26 free fermions in a polyomino of 15 squares

· A · · · ·
· B C D E ·
F G H I J K
L M N O · ·

A to O are unit squares. Spinless fermions fill the lowest 26 levels λₙ of the continuum −∇² in their union, which has hard walls. Bound each level and the total energy. Which level is sin πx sin πy?

Bounds are rounded outwards (lower ones down, upper ones up). Gaps and percentages come from the printed bounds.

With area 15, the Li–Yau bound on the sum is 2π×26²/15 ≥ 283.1. Cutting the region into rectangles, and freeing each side that isn't entirely wall, lowers every level. A rectangle's levels are π² times the sum of (half-waves/length)² along x and y:

piece | size | hard on | levels/π²
AB | 1×2 | left, top | (1/2)² + (1/4)² = 5/16; (1/2)² + (3/4)² = 13/16; (1/2)² + (5/4)² = 29/16; (3/2)² + (1/4)² = 37/16; too high: (3/2)² + (3/4)² = 45/16
CDE | 3×1 | right, top | (1/6)² + (1/2)² = 5/18; (1/2)² + (1/2)² = 1/2; (5/6)² + (1/2)² = 17/18; (7/6)² + (1/2)² = 29/18; (1/6)² + (3/2)² = 41/18; too high: (1/2)² + (3/2)² = 5/2
FGHILMNO | 4×2 | left, bottom | (1/8)² + (1/4)² = 5/64; (3/8)² + (1/4)² = 13/64; (5/8)² + (1/4)² = 29/64; (1/8)² + (3/4)² = 37/64; (3/8)² + (3/4)² = 45/64; (7/8)² + (1/4)² = 53/64; (5/8)² + (3/4)² = 61/64; (7/8)² + (3/4)² = 85/64; (9/8)² + (1/4)² = 85/64; (1/8)² + (5/4)² = 101/64; (3/8)² + (5/4)² = 109/64; (9/8)² + (3/4)² = 117/64; (5/8)² + (5/4)² = 125/64; (11/8)² + (1/4)² = 125/64; too high: (7/8)² + (5/4)² = 149/64
JK | 2×1 | right, bottom | (1/4)² + (1/2)² = 5/16; (3/4)² + (1/2)² = 13/16; (5/4)² + (1/2)² = 29/16; (1/4)² + (3/2)² = 37/16; too high: (3/4)² + (3/2)² = 45/16

Hard partitions raise every level:

piece | size | levels/π²
A, E | 1×1 | 1 + 1 = 2; too high: 1 + 2² = 5
BCDGHIMNO | 3×3 | (1/3)² + (1/3)² = 2/9; (1/3)² + (2/3)² = 5/9; (2/3)² + (1/3)² = 5/9; (2/3)² + (2/3)² = 8/9; (1/3)² + 1 = 10/9; 1 + (1/3)² = 10/9; (2/3)² + 1 = 13/9; 1 + (2/3)² = 13/9; (1/3)² + (4/3)² = 17/9; (4/3)² + (1/3)² = 17/9; 1 + 1 = 2; (2/3)² + (4/3)² = 20/9; (4/3)² + (2/3)² = 20/9; 1 + (4/3)² = 25/9; (4/3)² + 1 = 25/9; (1/3)² + (5/3)² = 26/9; (5/3)² + (1/3)² = 26/9; (2/3)² + (5/3)² = 29/9; (5/3)² + (2/3)² = 29/9; too high: (4/3)² + (4/3)² = 32/9
FL | 1×2 | 1 + (1/2)² = 5/4; 1 + 1 = 2; 1 + (3/2)² = 13/4; too high: 2² + (1/2)² = 17/4
JK | 2×1 | (1/2)² + 1 = 5/4; 1 + 1 = 2; (3/2)² + 1 = 13/4; too high: (1/2)² + 2² = 17/4

Crouzeix–Raviart levels μₙ on triangles of diameter at most h give 1/λₙ ≤ 1/μₙ + (0.1893h)² (Liu). This proves λ₃₀ ≥ 31.5, which lets the Lehmann–Goerisch method turn 29 piecewise polynomial Ritz functions into lower bounds. Level by level, there are four lower bounds and two upper ones:

n | ≥ cut | ≥ enclosing 6×4 box | ≥ Liu | ≥ Lehmann | ≤ Ritz | ≤ partitioned
1 | 0.77 | 0.89 | 1.75 | 1.76382 | 1.76383 | 2.20
2 | 2.00 | 1.71 | 3.40 | 3.41501 | 3.41502 | 5.49
3 | 2.74 | 2.74 | 5.10 | 5.12258 | 5.12259 | 5.49
4 | 3.08 | 3.08 | 5.20 | 5.22702 | 5.22704 | 8.78
5 | 3.08 | 3.56 | 7.44 | 7.47517 | 7.47518 | 10.97
6 | 4.47 | 4.93 | 8.16 | 8.20962 | 8.20965 | 10.97
7 | 4.93 | 5.00 | 9.88 | 9.95392 | 9.95394 | 12.34
8 | 5.70 | 5.82 | 10.39 | 10.46175 | 10.46178 | 12.34
9 | 6.93 | 6.64 | 11.13 | 11.20246 | 11.20248 | 14.26
10 | 8.01 | 6.85 | 12.31 | 12.38551 | 12.38553 | 14.26
11 | 8.01 | 7.47 | 12.95 | 13.03888 | 13.03891 | 18.65
12 | 8.17 | 8.01 | 14.22 | 14.31904 | 14.31906 | 18.65
13 | 9.32 | 9.32 | 15.05 | 15.14506 | 15.14508 | 19.74
14 | 9.40 | 9.93 | 15.86 | 15.98214 | 15.98218 | 19.74
15 | 13.10 | 10.14 | 17.27 | 17.40314 | 17.40317 | 19.74
16 | 13.10 | 10.48 | 18.37 | 18.53967 | 18.53969 | 19.74
17 | 15.57 | 10.96 | 19.01 | 19.18063 | 19.18067 | 19.74
18 | 15.90 | 12.33 | 19.60 | 19.73920 | 19.73921 | 21.94
19 | 16.80 | 12.33 | 20.54 | 20.74502 | 20.74508 | 21.94
20 | 17.88 | 12.40 | 22.36 | 22.61461 | 22.61473 | 27.42
21 | 17.88 | 14.05 | 23.34 | 23.59763 | 23.59777 | 27.42
22 | 18.04 | 14.25 | 23.99 | 24.22297 | 24.22324 | 28.52
23 | 19.27 | 15.42 | 24.99 | 25.29076 | 25.29101 | 28.52
24 | 19.27 | 15.69 | 25.61 | 25.91258 | 25.91288 | 31.81
25 | 22.48 | 15.90 | 26.68 | 26.99569 | 26.99620 | 31.81
26 | 22.82 | 16.51 | 28.01 | 28.36568 | 28.36652 | 32.08

Below, bracketing sums the cut and partitioned columns, and the finer Liu row and the last row sum theirs. The other rows are separate runs. Rows with a polynomial degree use Lehmann–Goerisch and Ritz, on meshes that are plain or graded towards the re-entrant corners. Liu's totals are compared with the last upper bound.

method | size | total ≥ | total ≤ | gap/upper | time
bracketing | 4 and 5 pieces | 288 | 485 | 41% | –
Liu, h = 0.35 | 680 edges | 358.9 | – | 12% | 0.1 s
Liu, h = 0.088 | 11360 edges | 402.6 | – | 0.91% | 2.6 s
degree 2 | 201 functions | no bound, as Ritz value 29 is 32.81 | 422.4 | – | 20 ms
degree 3 | 481 functions | 400.4 | 407.3 | 1.7% | 70 ms
degree 3, graded | 889 functions | 403.5 | 406.9 | 0.84% | 0.1 s
degree 5, graded | 3721 functions | 406.3095 | 406.3125 | 0.00074% | 0.4 s

The function sin πx sin πy vanishes on every grid line, so 2π² = 19.739… is an exact level. Only the enclosure of λ₁₈ contains it, so it is that level, and simple. It has 15 nodal domains, where Courant's theorem allows 18.